Density-matrix bounds for cyanic acid (HOCN) as the orbital space grows

The model geometry is planar Cs, with these bond lengths in Å: C–O 1.29; C–N 1.16; O–H 0.96. Angles: O–C–N 180°, H–O–C 112°. H(M) is the Coulomb Hamiltonian of 10 electrons in the 5 highest filled orbitals of restricted Hartree–Fock/def2-SVP and the first M − 5 of their MP2 natural virtual orbitals, with 6 inner orbitals (6 a′) kept full. This finite model is defined by its integrals in double precision, and its lower bounds say nothing about the continuum.

Orbitals (Cs labels; main atomic weights; outer means beyond the valence shells):
1 (a′): in-plane π(C–O); O 2p 72%, C 2p 12%
2 (a″): π(C–O); O 2p 75%, C 2p 21%
3 (a′): on N; N 2p 62%, N 2s 32%
4 (a′): in-plane π(C–N); N 2p 52%, C 2p 36%
5 (a″): mixed π; N 2p 55%, C 2p 25%
6 (a″): π*(C–N); C 2p 53%, N 2p 40%
7 (a′): in-plane π*(C–N); C 2p 50%, N 2p 46%
8 (a′): partly outer
9 (a′), 10 (a″): outer O p

E(M) is its lowest singlet eigenvalue, in millihartree (mEh) from the Hartree–Fock determinant Φ, at −167.5929 hartree. How tight are the lower bounds at M = 7, 8, 9 and 10, and does a bound for one space hold in the next?

Energy bounds are rounded outwards (lower ones down, upper ones up), and the tabulated MP2, CCSD and CCSD(T) energies towards E. The gaps and percentages that follow come from the printed numbers.

⟨H⟩ is linear in the one- and two-electron density matrices (the moments), so its minimum under conditions that every state obeys is a lower bound, here certified in interval arithmetic. The minimizing moments are called the optimum. With annihilators a, occupations n = a†a and their total N, ⟨B†B⟩ ≥ 0 for any linear combination B of monomials aa (D), a†a† (Q) or a†a (G). For aaa (T1) or a†aa (T2), the three-electron terms cancel in ⟨B†B + BB†⟩ ≥ 0. The moments are spin-invariant, and obey the sum rules ⟨X(N − 10)⟩ = ⟨XS_z⟩ = 0 for X = 1 or a†a.

The MP2 occupations of orbitals 6 to 10 are 0.051, 0.051, 0.017, 0.0093, 0.0086. Full CI gives the trial states Ψ, which are numerically exact.
M | determinants | totally symmetric singlet functions | distinct moments | E ≤
7 | C(7,5)² = 441 | 104 | 353 | −79.095
8 | C(8,5)² = 3,136 | 606 | 583 | −104.605
9 | C(9,5)² = 15,876 | 2,688 | 918 | −120.749
10 | C(10,5)² = 63,504 | 9,772 | 1,358 | −144.69

Lower bounds, each with its gap over the correlation energy −E(M) and its seconds (– was not run):
M | DQ | DQG | DQG+T1 | DQG+T1+T2
7 | −274.6 (247%, 0.09) | −81.62 (3.2%, 0.2) | −81.17 (2.6%, 0.4) | −79.680 (0.74%, 3.1)
8 | −564 (439%, 0.2) | −109.92 (5.1%, 0.5) | −107.75 (3.0%, 1.0) | −105.179 (0.55%, 7.4)
9 | −676 (460%, 0.6) | −129.24 (7.0%, 1.0) | −125.05 (3.6%, 2.9) | −121.423 (0.56%, 24)
10 | −1230 (750%, 2.0) | −155.58 (7.5%, 2.4) | −149.99 (3.7%, 6.1) | –

At M = 7 (moments are uncertified), the DQG optimum violates T1, for example on orbitals 2 [π(C–O)], 3 [on N], 5 [mixed π] and 6 [π*(C–N)]. Take B₁ = a₅↑a₃↓a₃↑, B₂ = a₅↑a₂↓a₂↑, B₃ = a₆↓a₆↑a₂↑ and B₄ = a₆↓a₆↑a₅↑, with {B₁†, B₃} = 0 (braces are anticommutators).
rounded mean of | Ψ | DQG
{B₁†, B₁} = n₃↑n₃↓n₅↑ + (1−n₃↑)(1−n₃↓)(1−n₅↑) = 1 − n₃↑ − n₃↓ − n₅↑ + n₃↑n₃↓ + n₃↑n₅↑ + n₃↓n₅↑ | 0.97357 | 0.97160
{B₂†, B₂} = n₂↑n₂↓n₅↑ + (1−n₂↑)(1−n₂↓)(1−n₅↑) | 0.97271 | 0.97064
{B₃†, B₃} = n₂↑n₆↑n₆↓ + (1−n₂↑)(1−n₆↑)(1−n₆↓) | 0.01509 | 0.01620
{B₄†, B₄} = n₅↑n₆↑n₆↓ + (1−n₅↑)(1−n₆↑)(1−n₆↓) | 0.00355 | 0.00285
{B₁†, B₂} = [n₅↑ + (1−n₅↑)]a†₃↑a†₃↓a₂↓a₂↑ = a†₃↑a†₃↓a₂↓a₂↑ | 0.00114 | 0.00132
{B₁†, B₄} = [n₅↑ + (1−n₅↑)]a†₃↑a†₃↓a₆↓a₆↑ = a†₃↑a†₃↓a₆↓a₆↑ | −0.03595 | −0.03862
{B₂†, B₃} = [n₂↑ + (1−n₂↑)]a†₂↓a†₅↑a₆↓a₆↑ = a†₂↓a†₅↑a₆↓a₆↑ | 0.02740 | 0.02839
{B₂†, B₄} = [n₅↑ + (1−n₅↑)]a†₂↑a†₂↓a₆↓a₆↑ = a†₂↑a†₂↓a₆↓a₆↑ | −0.02836 | −0.03091
{B₃†, B₄} = [n₆↑n₆↓ − (1−n₆↑)(1−n₆↓)]a†₂↑a₅↑ = −(1 − n₆↑ − n₆↓)a†₂↑a₅↑ | −0.00390 | −0.00464
For B = B₁ + B₂ + 6B₃ + 25B₄, the last column gives ⟨B†B + BB†⟩ = 0.97160 + 0.97064 + 36×0.01620 + 625×0.00285 + 2×0.00132 − 50×0.03862 + 12×0.02839 − 50×0.03091 − 300×0.00464 = −0.21849, against 0.65385 in Ψ. Alone, this 4×4 block gains next to nothing.

At M = 7, the DQG optimum violates T2, for example on orbitals 4 [in-plane π(C–N)], 5 [mixed π] and 6 [π*(C–N)]. Take B₁ = a†₄↓a₆↓a₅↑ and B₂ = a†₄↑a₆↑a₅↑.
rounded mean of | Ψ | DQG
{B₁†, B₁} = (1−n₄↓)n₅↑n₆↓ + n₄↓(1−n₅↑)(1−n₆↓) = n₄↓ − n₄↓n₅↑ − n₄↓n₆↓ + n₅↑n₆↓ | 0.0071 | 0.0061
{B₂†, B₂} = (1−n₄↑)n₅↑n₆↑ + n₄↑(1−n₅↑)(1−n₆↑) | 0.0017 | 0.0013
{B₁†, B₂} = −[n₅↑ + (1−n₅↑)]a†₄↑a†₆↓a₆↑a₄↓ = −a†₄↑a†₆↓a₆↑a₄↓ | −0.0026 | −0.0036
In the last column the cross term's size exceeds the Cauchy–Schwarz limit √(0.0061×0.0013) = 0.0028. For B = B₁ + 2B₂, ⟨B†B + BB†⟩ = 0.0061 + 4×0.0013 − 4×0.0036 = −0.0031, against 0.0035 in Ψ. Alone, this 2×2 block gains next to nothing.

At M = 8, the DQG optimum violates T1, for example on orbitals 3 [on N], 6 [π*(C–N)], 7 [in-plane π*(C–N)] and 8 [partly outer]. Take B₁ = a₈↑a₆↓a₆↑, B₂ = a₈↑a₇↓a₇↑ and B₃ = a₈↑a₃↓a₃↑.
rounded mean of | Ψ | DQG
{B₁†, B₁} = n₆↑n₆↓n₈↑ + (1−n₆↑)(1−n₆↓)(1−n₈↑) = 1 − n₆↑ − n₆↓ − n₈↑ + n₆↑n₆↓ + n₆↑n₈↑ + n₆↓n₈↑ | 0.9569 | 0.9565
{B₂†, B₂} = n₇↑n₇↓n₈↑ + (1−n₇↑)(1−n₇↓)(1−n₈↑) | 0.9554 | 0.9554
{B₃†, B₃} = n₃↑n₃↓n₈↑ + (1−n₃↑)(1−n₃↓)(1−n₈↑) | 0.0033 | 0.0024
{B₁†, B₂} = [n₈↑ + (1−n₈↑)]a†₆↑a†₆↓a₇↓a₇↑ = a†₆↑a†₆↓a₇↓a₇↑ | 0.0046 | 0.0016
{B₁†, B₃} = [n₈↑ + (1−n₈↑)]a†₆↑a†₆↓a₃↓a₃↑ = a†₆↑a†₆↓a₃↓a₃↑ | −0.0353 | −0.0450
{B₂†, B₃} = [n₈↑ + (1−n₈↑)]a†₇↑a†₇↓a₃↓a₃↑ = a†₇↑a†₇↓a₃↓a₃↑ | −0.0390 | −0.0480
For B = B₁ + B₂ + 15B₃, the last column gives ⟨B†B + BB†⟩ = 0.9565 + 0.9554 + 225×0.0024 + 2×0.0016 − 30×0.0450 − 30×0.0480 = −0.3349, against 0.4350 in Ψ. Alone, this 3×3 block gives E ≥ −109.55, closing 7.0% of the gap.

At M = 8, the DQG optimum violates T2, for example on orbitals 3 [on N], 4 [in-plane π(C–N)], 7 [in-plane π*(C–N)] and 8 [partly outer]. Take B₁ = a†₃↓a₇↑a₃↑ and B₂ = a†₄↓a₈↑a₃↑.
rounded mean of | Ψ | DQG
{B₁†, B₁} = n₃↑(1−n₃↓)n₇↑ + (1−n₃↑)n₃↓(1−n₇↑) = n₃↓ − n₃↑n₃↓ + n₃↑n₇↑ − n₃↓n₇↑ | 0.0053 | 0.0034
{B₂†, B₂} = n₃↑(1−n₄↓)n₈↑ + (1−n₃↑)n₄↓(1−n₈↑) | 0.0032 | 0.0007
{B₁†, B₂} = −[n₃↑ + (1−n₃↑)]a†₄↓a†₇↑a₈↑a₃↓ = −a†₄↓a†₇↑a₈↑a₃↓ | −0.0018 | −0.0035
In the last column the cross term's size exceeds the Cauchy–Schwarz limit √(0.0034×0.0007) = 0.0015. For B = B₁ + B₂, ⟨B†B + BB†⟩ = 0.0034 + 0.0007 − 2×0.0035 = −0.0029, against 0.0049 in Ψ. Alone, this 2×2 block gives E ≥ −109.85, closing 1.3% of the gap.

The best bounds enclose the fall in E at each step. The last two columns name the first trial state that lies below the smaller space's lower bound.
step | at least | at most | undercuts DQG | undercuts DQ
7 → 8 | −79.680 − (−104.605) = 24.925 | −79.095 − (−105.179) = 26.084 | M = 8 | none here
8 → 9 | −105.179 − (−120.749) = 15.57 | −104.605 − (−121.423) = 16.818 | M = 9 | none here
9 → 10 | −121.423 − (−144.69) = 23.267 | −120.749 − (−149.99) = 29.241 | M = 10 | none here
So a bound does not carry over: the best one for M = 7, 8 or 9 is provably false in the next space.

Floating-point approximations, and the side of E(M) on which the bounds put them:
M | MP2 | CCSD | CCSD(T)
7 | −67.2 above | −77.99 above | −78.47 above
8 | −99.8 above | −102.91 above | −103.59 above
9 | −112.6 above | −118.80 above | −119.62 above
10 | −134.3 above | −142.6 above | −143.48 above
With all 36 virtual orbitals, MP2 gives −245.0.